An electron in a layer with an electric field and a Neumann wall: local-energy bounds

In effective atomic units, H = −½ d²/dz² + 5z acts in the 1D continuum region 0 < z < 2, with ∂ψ/∂z = 0 at z = 0 and ψ = 0 at z = 2. The electric force is 5, towards the left wall. Bound E, the lowest level, from both sides.

Bounds, including intermediate ones, are rounded outwards (lower ones down, upper ones up). Gaps and shortfalls come from the printed numbers.

Since 5z ≥ 0, and the lowest level without it is at least 0.3084, E ≥ 0.3084.

Put z = 2x and write ψ = f(x). On 0 < x < 1,
  Hf = [−f″ + 80x f]/8.
The boundary conditions are f′(0) = 0 and f(1) = 0. If f > 0 inside, E lies between the extremes of the local energy e = Hf/f (Barta). For e to stay finite, f needs f″(1) = 0.

For f = a₀ + a₁x + a₂x² + a₃x³ that means a₁ = 0, a₀ + a₁ + a₂ + a₃ = 0 and a₂ + 3a₃ = 0, so f = 2 − 3x² + x³ = (1 − x)(2 + 2x − x²). Then e = (3 + 80x + 80x² − 40x³)/(8 + 8x − 4x²), which is least at x = 0 and greatest at x = 1, so 0.375 ≤ E ≤ 10.25.

Degree 5 allows:
  f = (1 − x)(4 + 4x − 22x² + 20x³ − 5x⁴) = 4 − 26x² + 42x³ − 25x⁴ + 5x⁵,
  f′ = −52x + 126x² − 100x³ + 25x⁴,
  f″ = −52 + 252x − 300x² + 100x³,
  8·Hf = 52 + 68x + 300x² − 2180x³ + 3360x⁴ − 2000x⁵ + 400x⁶,
  e = (13 + 30x + 105x² − 440x³ + 400x⁴ − 100x⁵)/(8 + 8x − 44x² + 40x³ − 10x⁴).
Expand both polynomials in x^j(1 − x)^(5 − j):
j | numerator | denominator | ratio
0 | 13 | 8 | 1.63
1 | 95 | 48 | 1.98
2 | 355 | 68 | 5.22
3 | 185 | 36 | 5.14
4 | 20 | 10 | 2.00
5 | 8 | 2 | 4.00
The denominators are positive, so f has no other zero and e is a weighted mean of the ratios. Rows 0 and 2, rounded outwards, prove 1.62 ≤ E ≤ 5.23. Subdivision sharpens that to 1.62 ≤ E ≤ 4.16, with e least at x = 0.

Degree 9 does better:
  f = (1 − x)(9 + 9x − 81x² + 71x³ + 134x⁴ − 335x⁵ + 303x⁶ − 133x⁷ + 24x⁸) = 9 − 90x² + 152x³ + 63x⁴ − 469x⁵ + 638x⁶ − 436x⁷ + 157x⁸ − 24x⁹,
  f′ = −180x + 456x² + 252x³ − 2345x⁴ + 3828x⁵ − 3052x⁶ + 1256x⁷ − 216x⁸,
  f″ = −180 + 912x + 756x² − 9380x³ + 19140x⁴ − 18312x⁵ + 8792x⁶ − 1728x⁷,
  8·Hf = 180 − 192x − 756x² + 2180x³ − 6980x⁴ + 23352x⁵ − 46312x⁶ + 52768x⁷ − 34880x⁸ + 12560x⁹ − 1920x¹⁰,
  e = (45 − 3x − 192x² + 353x³ − 1392x⁴ + 4446x⁵ − 7132x⁶ + 6060x⁷ − 2660x⁸ + 480x⁹)/(18 + 18x − 162x² + 142x³ + 268x⁴ − 670x⁵ + 606x⁶ − 266x⁷ + 48x⁸).
Expand both polynomials in x^j(1 − x)^(9 − j):
j | numerator | denominator | ratio
0 | 45 | 18 | 2.500
1 | 402 | 180 | 2.233
2 | 1404 | 630 | 2.229
3 | 2705 | 1024 | 2.642
4 | 2196 | 994 | 2.209
5 | 1521 | 658 | 2.312
6 | 684 | 296 | 2.311
7 | 219 | 92 | 2.380
8 | 43 | 18 | 2.389
9 | 5 | 2 | 2.500
Rows 4 and 3 prove 2.209 ≤ E ≤ 2.642. Subdivision sharpens that to 2.322 ≤ E ≤ 2.501, with e least near x = 0.18.

The next level is Δ ≈ 5.32 higher. Polynomials fitted to flatten e about a numerical solution's energy, checked exactly, give:
degree | lower | upper | gap/Δ | seconds
5 | 1.6 | 3.5 | 0.36 | 0.009
7 | 2.25 | 2.59 | 0.064 | 0.01
9 | 2.3607 | 2.3688 | 0.0015 | 0.01
11 | 2.3639 | 2.3658 | 3.6e-4 | 0.02
14 | 2.364827 | 2.364846 | 3.6e-6 | 0.03
17 | 2.36483595 | 2.36483607 | 2.3e-8 | 0.03

At E ≈ 2.3648 the eigenfunction's series begins 1 − 9.46x² + 13.3x³ + 14.9x⁴ − 50.4x⁵, and f/9 begins 1 − 10x² + 16.9x³ + 7x⁴ − 52.1x⁵. The printed f of degree 9 has ⟨z⟩ ≈ 0.3135, against 0.3149 for the eigenfunction (both uncertified). Its bounds are 0.034 Δ apart, while its mean energy is only 1.8e-5 Δ above E (from unrounded values). The comparison bound falls short of the best upper bound by 0.39 Δ (potential's minimum).

The lowest level of H + gz is concave in g, with slope ⟨z⟩. Local-energy bounds put it above 2.39622 at g = 0.1, above 2.33324 at g = −0.1 and below 2.36484 at g = 0. The two chords give 0.3138 ≤ ⟨z⟩ ≤ 0.3160.